The third gap of the optical lattice −3 cos 2x

An atom on the infinite line has H = −d²/dx² + V with V = −3 cos 2x, of period π, in recoil units. Bound the gap between bands 3 and 4.

Bounds are rounded outwards (lower ones down, upper ones up). Percentages, and bounds on the gap for this V, come from the printed numbers.

V is even, so by Floquet theory gap n lies between the levels aₙ and bₙ that grow out of cos nx and sin nx. Here they are a₃ and b₃, of antiperiod π. Adding the amplitudes gives V ≥ v = −3.

a₃ is the second level among cos x, cos 3x, cos 5x, …, where
V cos x = −1.5 cos x − 1.5 cos 3x
V cos 3x = −1.5 cos x − 1.5 cos 5x
V cos 5x = −1.5 cos 3x − 1.5 cos 7x
Twice the mean of f(H − E)g, for f and g up to cos 5x, is the matrix

  [−0.5 − E, −1.5, 0]
  [−1.5, 9 − E, −1.5]
  [0, −1.5, 25 − E]

At E = 9.0931 its pivots in Gaussian elimination (exact in sign) are −9.59, 0.141 and −0.000503. As two are negative, min–max gives a₃ < 9.0931. On the omitted waves H − E ≥ q² + v − E, where q ≥ 7 is the wave number. So the Schur complement is at least the matrix minus Σ uuᵀ/(q² + v − E), with u each wave's column of couplings. For the lower bound take E = 9.0925:

omitted | u | denominator
cos 7x | (0, 0, −1.5) | 49 − 3 − 9.0925 = 36.9075

The entries that change are
(3, 3): 15.9075 − 2.25/36.9075 ≈ 15.846537

The pivots become −9.59, 0.142 and 0.00796. As only one is negative, a₃ ≥ 9.0925.

b₃ is the second level among sin x, sin 3x, sin 5x, …, where
V sin x = 1.5 sin x − 1.5 sin 3x
V sin 3x = −1.5 sin x − 1.5 sin 5x
V sin 5x = −1.5 sin 3x − 1.5 sin 7x
Up to sin 5x the matrix is

  [2.5 − E, −1.5, 0]
  [−1.5, 9 − E, −1.5]
  [0, −1.5, 25 − E]

At E = 9.1938 its pivots are −6.69, 0.142 and −0.00192. As two are negative, b₃ < 9.1938. For the lower bound take E = 9.1932:

omitted | u | denominator
sin 7x | (0, 0, −1.5) | 49 − 3 − 9.1932 = 36.8068

The entries that change are
(3, 3): 15.8068 − 2.25/36.8068 ≈ 15.74567

The pivots become −6.69, 0.143 and 0.00723. As only one is negative, b₃ ≥ 9.1932.

So 0.1001 ≤ b₃ − a₃ ≤ 0.1013. With other numbers of waves in each sector:

waves | a₃ | b₃ | uncertainty/gap | time
2 | [9.06, 9.24] | [9.16, 9.33] | 348% | 2 ms
3 | [9.09256, 9.09310] | [9.19326, 9.19379] | 1.1% | 2 ms
4 | [9.09260840, 9.09260881] | [9.19330103, 9.19330143] | 0.00080% | 2 ms

The gap therefore lies in [0.10069222, 0.10069303].

Perturbatively, a₃ − b₃ is about twice the amplitude for scattering from wave number −3 to 3. Keeping only forward steps:
−3 → −1 → 1 → 3: (−1.5)×(−1.5)×(−1.5)/(8×8) ≈ −0.0527
Twice that is about −0.105, which is 1.04 times the true value.

Changing one amplitude:

amplitude of cos 2x | a₃ − b₃
−0.75 | [−0.00165, −0.00164]
−1.5 | [−0.0131, −0.0130]
−3 | [−0.101, −0.100]
−6 | [−0.693, −0.692]